How much do the electrons of Bk¹⁴⁺ repel?

The berkelium ion Bk¹⁴⁺ has 83 electrons and a fixed nucleus, with H = Σᵢ(−½∇ᵢ² − 97/rᵢ) + W (continuum, nonrelativistic, atomic units), where W sums 1/rᵢⱼ over 3403 pairs. Bound ⟨W⟩ and ⟨Σ1/rᵢ⟩ in an exact ground state, of energy E.

Bounds are rounded outwards (lower ones down, upper ones up). The gap and percentages come from the printed numbers.

The Hartree–Fock determinant [Xe] 4f¹⁴ 5d¹⁰ 5f⁵ ⁶H° gives E ≤ −29046. So for any number t, a lower bound L on H + tW gives, in the ground state, t⟨W⟩ ≥ L − E ≥ L + 29046. Smearing the 83 electrons to Gaussians of width s lowers their repulsion, and their difference from a screening charge (charges q shaped like exp(−r²/a²)) has a positive Coulomb energy. Dropping that square gives Onsager's inequality W ≥ Σᵢu(rᵢ) − D, with u(r) = maxₛ[Σq erf(r/√(a² + s²))/r − 1/(√(2π)s)] and D = ΣΣqq′/√(π(a² + a′²)). That leaves independent electrons, whose lowest levels we add up. At t = 0, (q, a) = (3.2, 0.02), (13.7, 0.073), (33.8, 0.22), (31.7, 0.59) gives D ≤ 10379.57 (the unrounded sum of self-energies near 204, 1026, 2072, 679 and cross terms near 654, 552, 194, 2254, 824, 1920). At a few radii, with one term for each Gaussian and the smeared electron's self-energy last, adding the terms as rounded:

r | best s | u(r) | screened charge 97 − ru
0.01 | 0.011 | 149 + 208 + 173 + 61 − 36 = 555 | 91.5
0.03 | 0.016 | 96 + 196 + 172 + 61 − 25 = 500 | 82.0
0.1 | 0.035 | 32.0 + 125.9 + 160.4 + 59.9 − 11.4 = 366.8 | 60.3
0.3 | 0.082 | 10.7 + 45.7 + 104.7 + 55.3 − 4.9 = 211.5 | 33.6
1 | 0.31 | 3.20 + 13.70 + 33.79 + 30.63 − 1.29 = 80.03 | 17.0

Lower bounds on the filled levels of −½∇² − 97/r + u are 1s² −4165.62, 2s² −744.97, 2p⁶ −724.67, 3s² −200.76, 3p⁶ −190.22, 3d¹⁰ −169.90, 4s² −60.19, 4p⁶ −55.10, 4d¹⁰ −45.41, 4f¹⁴ −31.90, 5s² −20.81, 5p⁶ −18.68, 5d¹⁰ −14.83, 5f⁵ −10.06, so E ≥ −19115.02 − 10379.57 ≥ −29495. That gap, 449 or 1.5% of the upper bound's size, gets divided by t, so t can't be small, while a large t distorts the atom.

The ground state's kinetic energy is |E| (virial theorem), so rescaling it gives the sharper 2|E| − t⟨W⟩ ≤ 2√(|E||L|). As |E| − √(|E||L|) grows with |E| here, 29046 may stand for |E|. The table shows both versions.

t | L | ⟨W⟩, plain | ⟨W⟩, rescaled
−1 | −41965 | ≤ 12919 | ≤ 11734
−0.95 | −41225 | ≤ 12820 | ≤ 11701
−0.7 | −37701 | ≤ 12365 | ≤ 11560
−0.5 | −35100 | ≤ 12108 | ≤ 11536
−0.3 | −32699 | ≤ 12177 | ≤ 11817
−0.2 | −31577 | ≤ 12655 | ≤ 12391
−0.1 | −30508 | ≤ 14620 | ≤ 14441
0.07 | −28824 | ≥ 3171 | ≥ 3177
0.15 | −28097 | ≥ 6326 | ≥ 6379
0.2 | −27664 | ≥ 6910 | ≥ 6994
0.3 | −26858 | ≥ 7293 | ≥ 7436
0.5 | −25505 | ≥ 7082 | ≥ 7312
0.7 | −24448 | ≥ 6568 | ≥ 6851

At t = −0.5, with u and D multiplied by 0.5, (q, a) = (2.7, 0.018), (11.9, 0.061), (33.3, 0.17), (35, 0.38) gives 0.5D ≤ 6637.90 (the unrounded sum of self-energies near 80.8, 463, 1301, 643 and cross terms near 285, 297, 140, 1238, 611, 1580) and, per electron, the lower bounds 1s² −4394.40, 2s² −925.77, 2p⁶ −914.16, 3s² −334.68, 3p⁶ −328.13, 3d¹⁰ −315.62, 4s² −157.11, 4p⁶ −153.46, 4d¹⁰ −146.52, 4f¹⁴ −136.90, 5s² −89.06, 5p⁶ −87.06, 5d¹⁰ −83.32, 5f⁵ −78.30, so H + tW ≥ −28461.60 − 6637.90 ≥ −35100. Hence ⟨W⟩ ≤ 2(29046 − √(29046 × 35100))/(−0.5) ≤ 11536.

At t = 0.3, with u and D multiplied by 1.3, (q, a) = (4.4, 0.024), (16.7, 0.091), (35.8, 0.3), (18.7, 1) gives 1.3D ≤ 10632.81 (the unrounded sum of self-energies near 418, 1589, 2216, 181 and cross terms near 1145, 768, 121, 2797, 456, 941) and, per electron, the lower bounds 1s² −4068.04, 2s² −675.46, 2p⁶ −649.96, 3s² −156.07, 3p⁶ −143.72, 3d¹⁰ −120.20, 4s² −31.69, 4p⁶ −26.41, 4d¹⁰ −16.63, 5s² −4.01, 4f¹⁴ −3.65, 5p⁶ −2.36, 13 at the edge of the continuum −0.01, 6s² −0.01, so H + tW ≥ −16224.79 − 10632.81 ≥ −26858. Hence ⟨W⟩ ≥ 2(29046 − √(29046 × 26858))/0.3 ≥ 7436.

So 7436 ≤ ⟨W⟩ ≤ 11536, around the determinant's 10094. The width is 41% of that value and 9.1 times the energy gap, and rescaling removed 15% of the plain interval. The virial theorem also gives 97⟨Σ1/rᵢ⟩ = ⟨W⟩ + 2|E|, so ⟨Σ1/rᵢ⟩ is between (7436 + 58092)/97 ≥ 675 and (11536 + 58990)/97 ≤ 728. The determinant has 2 × 96.4 + 2 × 22.9 + 6 × 23.0 + 2 × 9.1 + 6 × 9.0 + 10 × 9.0 + 2 × 4.2 + 6 × 4.1 + 10 × 3.9 + 14 × 3.7 + 2 × 2.0 + 6 × 1.9 + 10 × 1.7 + 5 × 1.4 ≈ 702, subshell by subshell. The ratio of repulsion to nuclear attraction, ⟨W⟩/(⟨W⟩ + 2|E|), lies between 0.111 and 0.166.